Inner projections for two electrons on a sphere around a magnetic monopole

Two electrons on a sphere that is pierced evenly by six flux quanta have H = ½(π₁² + π₂²) + V, with V = 2/r along the chord r, for unit radius. For a radius of 2 bohr the energy is E/4 hartree. The π are kinetic momenta, every Landau level is kept, and there is no Zeeman term. E is the second level with total angular momentum 0, whose states are spatially symmetric.

Bounds are rounded outwards (lower ones down, upper ones up). Gaps come from the printed numbers.

Write the state as f(r) times the free state in the lowest Landau level. On f, H = 3 + K + V, and means ⟨…⟩ have the weight r¹³ on [0, 2]. Here Krᵏ = ¼k(k + 14) rᵏ − k(k + 12) rᵏ⁻², so Kr = −13/r + (15/4)r and Kr² = −28 + 8r². Its levels are 0, 8, 18, 30, … ⟨Krᵏ⟩ = 0 and ⟨r⟩ = 28/15 give ⟨r⁻¹⟩ = 7/13, ⟨r²⟩ = 7/2, ⟨r³⟩ = 112/17, ⟨r⁴⟩ = 112/9 and ⟨r⁵⟩ = 448/19.

Schwarz's inequality gives V ≥ |g⟩⟨g|/⟨g²/V⟩ for any g. Choosing g = (K − ε)f makes this weaker repulsion solvable: it lifts as many of K's levels above ε as the quadratic form G = ⟨fg⟩ + ⟨g²/V⟩ has negative directions. Try f = 1 − (2/7)r², with Kf = 8 − (16/7)r² and 1/V = r/2:
⟨f²⟩ = ⟨1 − (4/7)r² + (4/49)r⁴⟩ = 1 − 2 + 64/63 = 1/63
⟨rf²⟩ = ⟨r − (4/7)r³ + (4/49)r⁵⟩ = 28/15 − 64/17 + 256/133 = 908/33915.
So G = (454/33915)(ε − 8)² − (1/63)(ε − 8), negative from 8.000 to 9.186. Hence E − 3 ≥ 9.185.

At ε = 9.208, one of two levels must be lifted:
f = 1 + 0.348r − 0.471r²
g = −4.524/r + 3.98 − 1.899384r + 0.568968r²
⟨fg⟩ ≈ −0.0325863
⟨g²/V⟩ ≈ 0.0325821.
G ≈ −0.0000042 < 0, so E − 3 ≥ 9.208. Bazley's projection on 2, 3, 4, 8 and 16 of K's eigenfunctions gives 9.192, 9.20815, 9.20900, 9.20910367 and 9.209103901.

Building f from the first n of 1, r, r², …, with Rayleigh–Ritz in the same, encloses E − 3. Gaps are relative to V's shift of this level, about 1.21.
n | lower | upper | gap | time
3 | 9.20890 | 9.20912 | 0.018% | 10 ms
4 | 9.20910362 | 9.20910392 | 2.5×10⁻⁵% | 10 ms
6 | 9.20910390136 | 9.20910390138 | 1.7×10⁻⁹% | 20 ms
So 12.20910390136 ≤ E ≤ 12.20910390138.